Is there a gap in a qutrit chain with the move 02 ↔ 11?

Each site of an infinite chain has the states |0⟩, |1⟩, |2⟩, and H = Σhᵢ, where hᵢ acts on 2 consecutive sites as 2P₁ + P₂, with orthogonal projectors on
P₁: 3|02⟩ − |11⟩
P₂: |12⟩
Bound Δ, the infimum of the positive spectrum over all finite defects and domain walls between zero-energy states.

All bounds are rounded outwards (lower ones down, upper ones up). The percentage width comes from the printed bounds.

The moves conserve the count N(1) + 2N(2). Up to period 3, the repeating patterns on which no term acts are 0, 2, 01 and 001.

Upper bounds. H maps a finite defect in such patterns only to other shapes and positions of it, and any positive level among these is at least Δ. A search of thousands of defects for low levels gave these examples:
- …000 2 000… and …000 11 000… form a closed class, which stays in place. On it 5H = [[9,−3], [−3,1]]. Here there is 1 zero mode, and the next level is 2.
- …000 1 222… cannot move. On it H = 1.
- …000 222… and …000 11 222… form a closed class, which stays in place. On it 5H = [[9,−3], [−3,6]]. Here the lowest level is (15 − 3√5)/10 ≤ 0.829180.

On 3 sites, h₁+h₂ splits the strings on which it acts into connected classes:
002 011 (and 2 more with this spectrum): [[9,−3], [−3,1]]/5, eigenvalues 0, 2
012 (and 4 more with this spectrum): 1
021 102 111: [[9,0,−3], [0,9,−3], [−3,−3,2]]/5, eigenvalues 0, 9/5, 11/5
022 112: [[9,−3], [−3,6]]/5, characteristic polynomial 5x² − 15x + 9, eigenvalues (15 − 3√5)/10, (15 + 3√5)/10

A short certificate, checked exactly, is M = {h₁,h₂} + ΣᵢΣ_P aᵢ(P) g(P) Pᵢ ≥ 0, where h = Σg(P) P:
projector | g | a₁, a₂ | g − Σa
P₁ | 2 | 1.15, 0.04 | 0.81
P₂ | 1 | 0.01, 0.18 | 0.81
The anticommutators have total weight 1 at distance 1, as in H², and farther terms commute and have products ≥ 0. So the translates of M add up to at most H² − 0.81H, and Δ ≥ 0.81. On each class of connected states on which a term acts, M is
002 011 (and 1 more with this spectrum): [[9,−3], [−3,1]]/125, eigenvalues 0, 2/25
012 (and 1 more with this spectrum): 9/50
020 110: [[207,−69], [−69,23]]/100, eigenvalues 0, 23/10
021 102 111: [[1035,180,−405], [180,36,−72], [−405,−72,159]]/500, characteristic polynomial x(12500x² − 30750x + 297), eigenvalues 0, 0.00970, 2.45
022 112: [[207,−129], [−129,81]]/100, characteristic polynomial 5000x² − 14400x + 63, eigenvalues 0.00438, 2.88
120 (and 2 more with this spectrum): 1/100

Lower bounds. Let εₘ be the least nonzero level of m consecutive terms with open ends. Terms more than 1 apart commute, so their products are ≥ 0, and ‖h‖ ≤ 2. Squaring the block and adding its translates, as Knabe did, then gives Δ ≥ (mεₘ − 2)/(m − 1). Gosset and Mozgunov's weights j(m + 1 − j) on the terms give (ε₇ − 1/6) at m = 7. More flexibly, a semidefinite program makes Σᵢⱼhᵢhⱼ/(m − |i − j|) − γΣhᵢ/m + Y⊗1 − 1⊗Y ≥ 0 on the block, where Y acts on the excited states of m − 1 terms, within each class of strings that they connect. Over all translates Y cancels and only distant products are missing, so H² ≥ γH and Δ ≥ γ.
m | largest matrix | εₘ ≥ | in the class of | Knabe | Gosset–Mozgunov | unknowns in Y | γ | seconds
2 | 3 | 0.8291 | 022 | none | none | 2 | 0.8246 | 0.04
3 | 5 | 0.8291 | 0022 | 0.243 | 0.318 | 14 | 0.829179 | 0.1
4 | 8 | 0.8291 | 00022 | 0.4388 | 0.510 | – | not run | 0.04
5 | 13 | 0.8291 | 000022 | 0.536 | 0.594 | – | not run | 0.1
6 | 21 | 0.8291 | 0000022 | 0.594 | 0.637 | – | not run | 0.2
7 | 34 | 0.8291 | 00000022 | 0.633 | 0.662 | – | not run | 0.5

What mattered at m = 3. Each version of that inequality is limited by a worst block state (uncertified), whose products at distance 0, 1, … add up to about the best γ, in units of its energy. With Y = 0 it has 12, 56, 32% of its energy on successive terms (averaged over degenerate states), whereas Y forces equal shares.
version | % of its energy in the leading parts of h | products by distance | γ
Y = 0 | P₂: 80, P₁: 20 | 1.201, −0.538, ≈0 | 0.663
no products beyond distance 1 | P₂: 87, P₁: 13 | 1.127, −0.298 | 0.829179
full | P₂: 87, P₁: 13 | 1.127, −0.298, ≈0 | 0.829179

So 0.829179 ≤ Δ ≤ 0.829180, a width of under 0.001% of the upper bound.